Two unequal rooms joined by three doors

The hard box 0 < x < 10, 0 < y < 6 has a thin hard wall at x = 6, open for 0 < y < 1, 2 < y < 4 and 5 < y < 6. Bound the lowest levels of the continuum −∇².

Bounds, including those on the lowest level's shift, are rounded outwards (lower ones down, upper ones up). Gaps, percentages and the shift come from the printed numbers.

Without the wall, the first levels are 17π²/450 = 0.3729 and 61π²/900 = 0.6689. With the doors shut, the first is π²/18 = 0.548311. At energy E, the mode sin qy with q = mπ/6 has κ = √(q² − E), and with unit value at the wall and zero at both ends, its slope drops there by D = κ(coth 6κ + coth 4κ).

Weinstein's method lowers the levels by relaxing ψ = 0 on the wall to the single condition ∫gψ dy = 0. Take g = 5 on (1, 1.25), 4 on (1.25, 1.75), 12 on (1.75, 2), 12 on (4, 4.25), 4 on (4.25, 4.75) and 5 on (4.75, 5), so that G = ∫g sin qy dy = [5 cos(q) − cos(5q/4) + 8 cos(7q/4) − 12 cos(2q) + 12 cos(4q) − 8 cos(17q/4) + cos(19q/4) − 5 cos(5q)]/q. At E = 0.513:

m | κ | D | G | G²/D ≤
1 | 0.488717i | −2.4984 | 9.1935 | −33.82
3 | 1.398 | 2.796 | 6.356 | 14.45
5 | 2.518 | 5.036 | −7.932 | 12.50
7 | 3.5945 | 7.189 | −1.238 | 0.22
9 | 4.6576 | 9.315 | 3.402 | 1.25
11 | 5.715 | 11.43 | −2.995 | 0.79
13 | 6.769 | 13.54 | 1.553 | 0.18
15 | 7.821 | 15.64 | 4.071 | 1.06
17 | 8.872 | 17.74 | −4.133 | 0.97
19 | 9.923 | 19.85 | −2.066 | 0.22

The modes that the table skips have G = 0. The later terms add at most 1.42, for a total of at most −0.76. A negative total means that the constraint removes the one level below E, so λ₁ ≥ 0.513. From above, let ψ solve −∇²ψ = Eψ in each room. Across the doors it is piecewise linear, with 0 at the ends and 1 at 0.5, 5 at 2.5, 6 at 3, 5 at 3.5 and 1 at 5.5. Its transform is F = [4 sin(q/2) − 2 sin(q) − 10 sin(2q) + 8 sin(5q/2) + 4 sin(3q) + 8 sin(7q/2) − 10 sin(4q) − 2 sin(5q) + 4 sin(11q/2)]/q². At E = 0.522:

m | κ | D | F | F²D ≤
1 | 0.49784i | −3.418 | 8.042 | −221.0
3 | 1.395 | 2.790 | −5.535 | 85.5
5 | 2.5163 | 5.033 | 4.551 | 104.3
7 | 3.5933 | 7.187 | −0.555 | 2.3
9 | 4.6567 | 9.313 | 0.106 | 0.2
11 | 5.714 | 11.43 | 0.990 | 11.3
13 | 6.768 | 13.54 | −0.709 | 6.9
15 | 7.821 | 15.64 | −0.038 | 0.1
17 | 8.872 | 17.74 | 0.094 | 0.2
19 | 9.922 | 19.84 | −0.315 | 2.0

The modes that the table skips have F = 0. The later terms add at most 2.5, for a total of at most −5.7. This has the sign of ∫|∇ψ|² − Eψ², so λ₁ ≤ 0.522. With several functions of each kind the sums become matrices, whose negative eigenvalues count the levels. The first row below starts afresh, with a constant g on each piece of wall and a single hat function in each door, and later rows subdivide these, most finely near the wall's tips.

functions g, ψ | λ₁ | λ₂ | λ₃ | λ₄ | λ₁'s gap/shift | time
2, 3 | 0.507 to 0.527 | 0.781 to 0.824 | 1.252 to 1.295 | 1.362 to 1.369 | 62% | 0.1 s
8, 9 | 0.5138 to 0.5186 | 0.794 to 0.805 | 1.266 to 1.276 | 1.363 to 1.366 | 15% | 0.1 s
16, 19 | 0.5154 to 0.5168 | 0.7979 to 0.8007 | 1.269 to 1.273 | 1.363 to 1.365 | 4.4% | 0.3 s
36, 43 | 0.51603 to 0.51614 | 0.7991 to 0.7994 | 1.270 to 1.271 | 1.364 to 1.365 | 0.34% | 0.6 s

The shift of λ₁ from the shut room is 0.03217 to 0.03229, and the table divides by the first. That is 18% of what removing the wall would give, with 67% of it open.